Magnetization steps of spins 5/2 on a gyroelongated triangular bipyramid

All 8 sites have spin s = 5/2. H = Σ J Sᵢ·Sⱼ over 18 bonds:
J = 1 on the path 1–2–…–6, 1–3, 1–4, 1–5, 1–7, 2–5, 2–6, 2–7, 3–6, 3–7, 4–6, 4–8, 5–8, 6–8
Bound the lowest energy E(S) of each total spin. With M the total Sᶻ, which M are provably the ground state's in H − hM?

Bounds on E(S) are rounded outwards (lower ones down, upper ones up). Gaps, steps and percentages come from the printed numbers.

The polarized state has E(20) = 18×6.25 = 112.5. A magnon Σ uᵢS⁻ᵢ lowers this by ε if εuᵢ = Σⱼ J sⱼ(uᵢ − uⱼ). Here Σⱼ J sⱼ is 12.5 on {1…6} and 7.5 on {7,8}, which leads to ε(ε − 5)(ε − 10)(ε − 25/2)²(ε − 15)(ε − 35/2)² = 0. The largest ε is 17.5 (2-fold). With each spin split into 2s spins 1/2, magnons are bosons whose hard cores and SᶻSᶻ repulsion (J > 0) only raise the energy, so E(20 − k) ≥ 112.5 − 17.5k, and ε is the saturation field. A mode with this ε has u = 1 on {1,6} and −1 on {2,4}, and 0 elsewhere.

For S = 10, split H − 8.25M into solvable pieces, whose minima add up to a lower bound. S(A) sums the spins on the sites A. M′ is a piece's own M:
  0.25 S(1,2,5)² − 1.25M′ is least at spin 3/2: 0.25×3.75 − 1.25×(3/2) = −0.9375; likewise S(1,3,4)², S(1,4,5)², S(2,3,6)², S(2,5,6)² and S(3,4,6)²
  0.25 S(1,2,7)² − 2.25M′ is least at spin 7/2: 0.25×15.75 − 2.25×(7/2) = −3.9375; likewise S(1,3,7)², S(2,3,7)², S(4,5,8)², S(4,6,8)² and S(5,6,8)²
Bonds in several pieces get their full J: 2×0.5 = 1 on 1–2, 1–4, 1–7 (and bonds equivalent by symmetry). The pieces' fields total 2×2.25 + 3×1.25 = 8.25 on 1…6; 3×2.25 = 6.75 on 7, 8. The field missing on single spins costs at most 2×1.5×(5/2) = 7.5. Subtract the squares' s(s+1) terms, 78.75. The sum is −6×0.9375 − 6×3.9375 − 7.5 − 78.75 = −115.5, so at M = S, E(S) ≥ −115.5 + 8.25S.

A moment bound minimizes ⟨H⟩ requiring only ⟨O†O⟩ ≥ 0 for spin polynomials O of a given degree (at degree 3, scalars and vectors on connected sites), and that S² acts as S(S+1) in the moments used. From degree 2 it also uses two facts about a sector's lowest state: ⟨[H, Sᵢ·Sⱼ×Sₖ]⟩ = 0, and ⟨[O, [H, O]]⟩ ≥ 0 for O = Σ c Sᵢ·Sⱼ. At S = 10 the sizes are 6 (<0.1 s), 59 (<0.1 s) and 370 (0.4 s) moments. Certified bounds on E(S), with the pieces retuned for each S:
S | multiplets | magnons ≥ | pieces ≥ | degree 1 ≥ | degree 2 ≥ | degree 3 ≥ | trial ≤
19 | 7 | 95.00 | 93.75 | 79.83 | 94.95 | 94.99 | 95.00
18 | 28 | 77.50 | 75.00 | 63.79 | 78.39 | 78.48 | 78.49
17 | 84 | 60.00 | 58.25 | 48.75 | 62.83 | 62.96 | 62.98
16 | 210 | 42.50 | 41.50 | 34.71 | 48.27 | 48.43 | 48.45
15 | 462 | 25.00 | 26.75 | 21.67 | 34.69 | 34.89 | 34.92
14 | 916 | 7.50 | 12.00 | 9.63 | 22.11 | 22.33 | 22.36
13 | 1660 | −10.00 | −0.25 | −1.41 | 10.52 | 10.75 | 10.80
12 | 2779 | −27.50 | −12.50 | −11.45 | −0.08 | 0.14 | 0.20
11 | 4333 | −45.00 | −22.75 | −20.49 | −9.70 | −9.50 | −9.43
10 | 6328 | −62.50 | −33.00 | −28.53 | −18.33 | −18.19 | −18.13
9 | 8680 | −80.00 | −41.25 | −35.57 | −25.99 | −25.78 | −25.66
8 | 11,200 | −97.50 | −49.50 | −41.63 | −32.68 | −32.39 | −32.23
7 | 13,600 | −115.00 | −55.25 | −46.96 | −38.43 | −38.04 | −37.84
6 | 15,520 | −132.50 | −61.00 | −51.63 | −43.31 | −42.78 | −42.49
5 | 16,576 | −150.00 | −65.75 | −55.63 | −47.41 | −46.71 | −46.24
4 | 16,429 | −167.50 | −69.50 | −58.96 | −50.78 | −49.95 | −49.37
3 | 14,875 | −185.00 | −72.75 | −61.63 | −53.46 | −52.55 | −52.03
2 | 11,900 | −202.50 | −75.00 | −63.63 | −55.46 | −54.49 | −54.04
1 | 7700 | −220.00 | −76.50 | −64.96 | −56.78 | −55.77 | −55.38
0 | 2666 | −237.50 | −76.50 | −65.63 | −57.43 | −56.33 | −56.05

Relative to the spectrum's width, about 112.5 + 56.05 = 168.55, the worst gaps to the trial energies are 108% for magnons (at S = 0), 13% for pieces (at S = 1), 9.0% for degree 1 (at S = 19), 0.85% for degree 2 (at S = 3) and 0.34% for degree 3 (at S = 4).

M = S is lowest wherever its trial energy − hS is below the lower bound − hS′ of every other spin S′. That proves these steps below saturation:
  M = 0 between h = 0 and −55.77 + 56.05 = 0.28
  M = 6 between h = −42.49 + 46.71 = 4.22 and −38.04 + 42.49 = 4.45
  M = 7 between h = −37.84 + 42.78 = 4.94 and −32.39 + 37.84 = 5.45
  M = 8 between h = −32.23 + 38.04 = 5.81 and −25.78 + 32.23 = 6.45
  M = 9 between h = −25.66 + 32.39 = 6.73 and −18.19 + 25.66 = 7.47
  M = 10 between h = −18.13 + 25.78 = 7.65 and −9.5 + 18.13 = 8.63
  M = 11 between h = −9.43 + 18.19 = 8.76 and 0.14 + 9.43 = 9.57
  M = 12 between h = 0.2 + 9.5 = 9.7 and 10.75 − 0.2 = 10.55
  M = 13 between h = 10.8 − 0.14 = 10.66 and 22.33 − 10.8 = 11.53
  M = 14 between h = 22.36 − 10.75 = 11.61 and 34.89 − 22.36 = 12.53
  M = 15 between h = 34.92 − 22.33 = 12.59 and 48.43 − 34.92 = 13.51
  M = 16 between h = 48.45 − 34.89 = 13.56 and 62.96 − 48.45 = 14.51
  M = 17 between h = 62.98 − 48.43 = 14.55 and 78.48 − 62.98 = 15.5
  M = 18 between h = 78.49 − 62.96 = 15.53 and 95 − 78.49 = 16.51
  M = 19 between h = 95 − 78.48 = 16.52 and 112.5 − 95 = 17.5
The widest of these, at 1/2 of the full M, spans 5.6% of the saturation field. The table leaves M = 1, 2, 3, 4 and 5 undecided.